Rydberg blockade on a 9×2 array, at detuning Δ = 2

18 atoms sit on a square grid of spacing 1:
  1  2
  3  4
  5  6
  7  8
  9 10
 11 12
 13 14
 15 16
 17 18
A radius of 2.1 blockades 55 pairs. No such pair may be doubly excited. In units of half the Rabi frequency, H = −Σ σˣᵢ − Δk on the allowed configurations, where k counts excited atoms and Δ = 2. Bound the lowest energy E₀.

Bounds, including those on Hψ/ψ, ⟨k⟩ and the cliques' levels, are rounded outwards (lower ones down, upper ones up) unless marked ≈. Widths come from the printed bounds.

Keeping the blockade only inside the cliques {1,2,3,4}, {5,6,7,8}, {9,10,11,12}, {13,15,16,17}, {14,18} enlarges the space, which can only lower the energy. Each clique is then a superatom whose drive grows as √size, with lowest level −(2 + √(4 + 4×4))/2 > −3.237 and −(2 + √(4 + 4×2))/2 > −2.733, so E₀ ≥ −4×3.237 − 2.733 = −15.681.

Off-diagonal elements are ≤ 0, so E₀ ≥ min Hψ/ψ for any ψ > 0 (Barta). The N(k) configurations with k excitations leave at most F(k) atoms free to be excited. Take ψ = 0.87ᵏ. Then Hψ/ψ (last column) is lowest for an excited set that leaves the most free:
k | N | such a set | its free atoms | F | −k/0.87 − 2k − 0.87F ≥
0 | 1 | {} | {1…18} | 18 | −15.66
1 | 18 | {1} | {6…18} | 13 | −14.46
2 | 98 | {1,6} | {9,11…18} | 9 | −14.13
3 | 170 | {1,6,9} | {14…18} | 5 | −13.8
4 | 66 | {1,6,9,14} | {17} | 1 | −13.47
5 | 2 | {1,6,9,14,17} | {} | 0 | −15.75
So this ψ gives E₀ ≥ −15.75. From above, ψ = 0.9ᵏ weights the rows by N×0.81ᵏ ≈ 1, 14.6, 64.3, 90.3, 28.4, 0.697. The unrounded weights give ⟨k⟩ ≥ 2.665, so E₀ ≤ −(2 + 2/0.9)⟨k⟩ ≤ −11.25.

Now let ψ be any function of k. Barta gives E₀ ≥ −13.92 if every ratio r(k) = ψ(k+1)/ψ(k) has F(k)r(k) ≤ 13.92 − 2k − k/r(k−1). Rounding each down:
  r(0) = 13.92/18 → 0.7733
  r(1) = (13.92 − 2 − 1/0.7733)/13 → 0.8174
  r(2) = (13.92 − 4 − 2/0.8174)/9 → 0.8303
  r(3) = (13.92 − 6 − 3/0.8303)/5 → 0.8613
  r(4) = (13.92 − 8 − 4/0.8613)/1 → 1.2758
and finally 13.92 − 10 − 5/1.2758 ≈ 0.00089 ≥ 0. This is a tridiagonal eigenproblem with squared off-diagonals (k+1)F(k) = 18, 26, 27, 20, 5. Rayleigh's upper bound replaces F(k) by its mean (k+1)N(k+1)/N(k), giving 18, 2²×98/18 ≈ 21.8, 3²×170/98 ≈ 15.6, 4²×66/170 ≈ 6.21, 5²×2/66 ≈ 0.758.

Or each excited atom brings its own factor:
atoms | neighbours | factor | true occupation ≈
1, 2, 17, 18 | 1: {2,3,4,5} | 1.02 | 0.40
3, 4, 15, 16 | 3: {1,2,4,5,6,7} | 0.58 | 0.01
5, 6, 13, 14 | 5: {1,3,4,6,7,8,9} | 1.02 | 0.37
7, 8, 11, 12 | 7: {3,5,6,8,9,10,11} | 0.58 | 0.02
9, 10 | 9: {5,7,8,10,11,12,13} | 1.02 | 0.37
Of the 355 configurations, none is worse than the first of these three:
  {1,6,9,14,17} excited, none free: −10 − 5/1.02 ≥ −14.902
  {4,7,12,15} excited, none free: −8 − 4/0.58 ≥ −14.897
  none excited, all free: −10×1.02 − 8×0.58 ≥ −14.840
So E₀ ≥ −14.902, against −15.75 with one factor.

Barta's and Rayleigh's bounds, each optimized separately, with parameters counted after symmetry and widths relative to the 2.2226 that driving provably gains below −10:
  ψ(k), from the two tridiagonal eigenvalues (5 parameters): [−13.9197, −11.4512], 111%
  a factor per excited atom (5 parameters): [−14.8846, −11.6956], 143%
  × a function of k (9 parameters): [−13.4996, −11.8040], 76%
  × a factor per free atom (14 parameters): [−12.5465, −12.1301], 19%
  × pair factors at distance 2 in the blockade graph (22 parameters): [−12.3611, −12.1524], 9.4%
  eigenvector (all 355 configurations): [−12.2227, −12.2226]

With 22 parameters, the ψ found by minimizing ⟨H⟩ has min Hψ/ψ ≈ −17.21, while Barta's best ψ has ⟨H⟩ ≈ −12.02.

Elsewhere ψ(k) gives [−3.63, −3.39] at Δ = −4, [−8.54, −7.16] at Δ = 0 and [−100.26, −100.03] at Δ = 20. For large Δ the ends approach −5Δ − 5/Δ and −5Δ − 0.758/Δ.